O(3) quantum rotors on the hexagonal diamond lattice

Each site of the infinite hexagonal diamond lattice (puckered honeycomb layers, joined by axial bonds) has a unit vector n with 3 components, whose squared angular momentum L² has levels l(l + 1). A site has 3 layer bonds and 1 axial bond.
H = ½ Σ L_i² − 5 Σ_layer n_i·n_j − 10 Σ_axial n_i·n_j.
Bound the ground-state energy per site, e.

Bounds are rounded outwards (lower ones down, upper ones up). Gaps come from the printed bounds.

Write the coupling as −(25/2)n·γn, where the matrix γ has 0.2 on layer bonds and 0.4 on axial bonds. Then −1 ≤ γ ≤ 1, and dropping L² gives e ≥ −25/2. Next give each bond the share |γ_ij| of its ends' kinetic energy. Its ground state is rotation invariant, and there it is |γ_ij| times the pendulum L² − 25 cos θ, with cos θ = n_i·n_j, which is tridiagonal on the zonal harmonics C_l, since cos θ C_l = ((l + 1)C_(l+1) + l C_(l−1))/(2l + 1). Its off-diagonal entries are negative, so putting any positive numbers in place of the C_l bounds it by the least ratio of a row's value to its C_l. Successive ratios C_l/C_(l−1) = 0.738, 0.549, 0.414, 0.318, 0.252, 0.246, 1, 1, … give at least −18.45. The shares add up to ½ per site, so e ≥ −9.225.

Completing a square gives L_i² ≥ div F_i − F_i² for any tangent field F_i. For a matrix B = b(γ), let F_i be the part of (Bn)_i tangent to the sphere, and s = n_i·(Bn)_i. Then L_i² ≥ 2(B_ii − s) + s² − (Bn)_i², and s² − 2s ≥ −1. What is left of H is a quadratic form in unit vectors, which its extreme eigenvalue bounds, so
e ≥ tr b − 1/2 − ½ max(b² + 25γ),
with the trace taken per site and the maximum over −1 ≤ γ ≤ 1. Closed walks, with steps u = 0.2 and v = 0.4, give tr γ² = 3u² + v² = 0.28, tr γ⁴ = 15u⁴ + 12u²v² + v⁴ = 0.1264 and tr γ⁶ = 93u⁶ + 135u⁴v² + 27u²v⁴ + v⁶ = 0.072256, while tr γ = tr γ³ = tr γ⁵ = 0.
b = 3.81 − 3.28γ has tr b = 3.81 and b² + 25γ = 14.5161 + 0.0064γ + 10.7584γ² ≤ 25.281, so e ≥ −9.331.
b = 4.92 − 3.09γ − 1.57γ² has tr b = 4.4804 and b² + 25γ = 24.2064 − 5.4056γ − 5.9007γ² + 9.7026γ³ + 2.4649γ⁴ ≤ 25.068, so e ≥ −8.554.
b = 5 − 2.5γ − 1.39γ² − 0.96γ³ has tr b = 4.6108 and b² + 25γ = 25 − 7.65γ² − 2.65γ³ + 6.7321γ⁴ + 2.6688γ⁵ + 0.9216γ⁶ ≤ 25.023, so e ≥ −8.401.
The spherical model's b = √(25 − 25γ) has tr b ≥ 4.7847 by Gauss quadrature, so e ≥ −8.216, which is the spin-wave energy less 1/2.

From above, independent rotors with |ψ|² = exp(κ cos θ) have ⟨cos θ⟩ = m(κ) = coth κ − 1/κ and energy ¼κm − (25/2)m². At κ = 9.5, m = 0.8947 and e ≤ −7.881.

The table collects the lower bounds, by the degree of b. Gaps to −7.881 are relative to the best trial state's zero-point energy, −7.881 + 25/2 = 4.619.
method | e ≥ | gap | seconds
single bonds | −9.225 | 29% | –
degree 1 | −9.331 | 31% | 0.005
degree 2 | −8.554 | 15% | 0.01
degree 3 | −8.401 | 11% | 0.01
degree 5 | −8.255 | 8.1% | 0.02
degree 8 | −8.225 | 7.4% | 0.08
square root | −8.216 | 7.3% | 0.1
So −8.216 ≤ e ≤ −7.881. Second-order perturbation theory gives −(3/2 × 25 + 1/2 × 100)/6 ≈ −14.583, below the proved floor. Spin waves give −25/2 + 4.785 ≈ −7.72, above a trial state.

With the coupling scaled, and the better lower bound's gap relative to the size of the upper bound:
factor | e ≥ (bonds) | e ≥ (square root) | e ≤ | state | gap
1/8 | −0.585 | −0.371 | −0.206 | product | 80%
1/4 | −1.621 | −1.233 | −1.017 | product | 21%
1/2 | −4.010 | −3.367 | −3.099 | product | 8.6%
2 | −20.28 | −18.74 | −18.30 | product | 2.4%
4 | −43.22 | −40.94 | −40.37 | product | 1.4%
16 | −186.21 | −181.37 | −180.37 | product | 0.55%